Density-matrix conditions for a six-site piece of the square lattice in the Hubbard model

The sites, with one orbital each, lie on a square grid:

     1
 2   3   4   5
     6

The five nearest-neighbour bonds are 2–3–4–5, 1–3 and 3–6. The Hamiltonian is H = −t Σ hᵢⱼ + U Σ nᵢ↑nᵢ↓, where hᵢⱼ = Σσ (c†ᵢσ cⱼσ + h.c.) hops along a bond. Here t = 1 and U = 8, so energies are in units of t.

We bound E₀, the lowest energy of this finite lattice model with six electrons and any spin, by minimizing ⟨H⟩ under conditions that every two-electron density matrix obeys. The dual solutions are verified in interval arithmetic.

Bounds are rounded outwards (lower ones down, upper ones up). Gaps, gains and their percentages come from the printed numbers, and those marked ≤ are rounded up.

The one-electron levels are ±2.074, ±0.835 and 0 (twice), so six free electrons leave an open shell, with two in the two orbitals at 0. The best determinant found, with Sᶻ = 1, gives E₀ ≤ −1.2222 and a Lanczos vector of spin 1 over 400 determinants gives E₀ ≤ −1.5772, a correlation energy of 0.3550.

Averaged over spin rotations and the six permutations of the sites that preserve H, the one- and two-electron density matrices have 124 distinct entries, which fix ⟨H⟩ and are tied by ⟨Σnᵢ⟩ = 6 and ⟨c†c(Σnᵢ − 6)⟩ = 0. Condition D asks for ⟨A†A⟩ ≥ 0 for every combination A of products cc, which gives blocks of 21 singlet and 15 triplet pairs. Alone, it lets all 15 electron pairs take the ground state of two electrons with the one-body terms divided by 5. That energy is at least −0.6107 for a singlet and −0.5819 for a triplet, so E₀ ≥ 15×(−0.6107) = −9.1605. This puts 4.73 electrons in one orbital.

Q does the same for c†c†, and G for c†c less a constant, with 36 charge and 36 spin operators. T1 and T2 ask for ⟨A†A + AA†⟩ ≥ 0 with A made of ccc or of c†cc, in which three-electron terms cancel; T2 has 216 spin-½ and 90 spin-3/2 operators. Symmetry splits the blocks further.

conditions | largest block | seconds | E₀ ≥ | gap/correlation energy
DQ | 16 | 0.05 | −2.643 | 300%
DG | 26 | 0.09 | −1.811 | 66%
DQG | 26 | 0.1 | −1.7918 | 60%
DQG + T1 | 45 | 0.2 | −1.6817 | 29%
DQG + T2 terms within a bond | 29 | 0.1 | −1.7616 | 52%
DQG + T2 terms on any two sites | 68 | 0.2 | −1.6373 | 17%
DQG + T1 + T2 | 140 | 0.8 | −1.5846 | 2.1%

The optima found violate the missing conditions by these lowest eigenvalues, for A with a unit vector of coefficients over distinct products of spin orbitals.

optimum | Q (singlet, triplet) | G (charge, spin) | T1 (spin ½, 3/2) | T2 (spin ½, 3/2)
D | −1.9, −1.9 | −4.1, −9.5 | −1.9, −1.9 | −9.5, −9.5
DQ | imposed | −0.62, −0.61 | −0.20, −0.16 | −0.71, −0.66
DG | −0.022, −0.0024 | imposed | −0.078, −0.030 | −0.11, −0.085
DQG | imposed | imposed | −0.081, −0.034 | −0.12, −0.083
DQG + T1 | imposed | imposed | imposed | −0.041, −0.051

A most violated T2 operator at the DQG optimum has 1%, 87% and 12% of its weight on one, two and three sites. Of the 0.2072 that T1 and T2 gain together, T1 alone brings 53% and T2 within bonds 15%. Taking one block out of DQG lowers its unrounded bound by 0.228 for G's spin block, 0.037 for G's charge block, 0.018 for D's singlets and 0.018 for Q's singlets, and by under 0.001 for D's triplets or Q's triplets. Some of the uncertified optimal moments compare with the symmetry-averaged trial state's as follows.

moment | DQ | DQG | all five | trial state
⟨n₁↑n₁↓⟩ | 0.022 | 0.019 | 0.018 | 0.018
⟨n₃↑n₃↓⟩ | 0.043 | 0.055 | 0.059 | 0.058
⟨n₄↑n₄↓⟩ | 0.030 | 0.037 | 0.037 | 0.036
⟨n₅↑n₅↓⟩ | 0.029 | 0.026 | 0.026 | 0.026
⟨h₁₃⟩ | 0.768 | 0.607 | 0.576 | 0.576
⟨h₃₄⟩ | 0.368 | 0.530 | 0.424 | 0.399
⟨h₄₅⟩ | 1.308 | 0.831 | 0.845 | 0.848
⟨S₁·S₃⟩ | −0.660 | −0.391 | −0.349 | −0.350
⟨S₃·S₄⟩ | −0.155 | −0.269 | −0.183 | −0.163
⟨S₄·S₅⟩ | −1.547 | −0.625 | −0.645 | −0.649
natural occupation 2 | 1.665 | 1.389 | 1.384 | 1.390
natural occupation 3 | 1.000 | 1.000 | 1.000 | 1.000
natural occupation 4 | 1.000 | 1.000 | 1.000 | 1.000
natural occupation 5 | 0.335 | 0.611 | 0.615 | 0.610

As the electron number N varies, the first three rungs give these lower bounds.

N | best determinant | trial spin | E₀ ≤ | DQ | DG | DQG | last gap/correlation energy
2 | −2.95691 | 0 | −3.29936 | −3.29937 | −3.29937 | −3.29937 | ≤0.01%
3 | −3.025 | 1/2 | −3.708 | −4.027 | −3.773 | −3.752 | 6.4%
4 | −2.967 | 0 | −3.415 | −4.199 | −3.710 | −3.676 | 58%
5 | −2.331 | 1/2 | −2.929 | −4.064 | −3.441 | −3.342 | 69%
6 | −1.2222 | 1 | −1.5772 | −2.643 | −1.811 | −1.7918 | 60%
7 | 5.669 | 1/2 | 5.071 | 3.936 | 2.876 | 4.658 | 69%
8 | 13.033 | 0 | 12.585 | 11.801 | 9.031 | 12.324 | 58%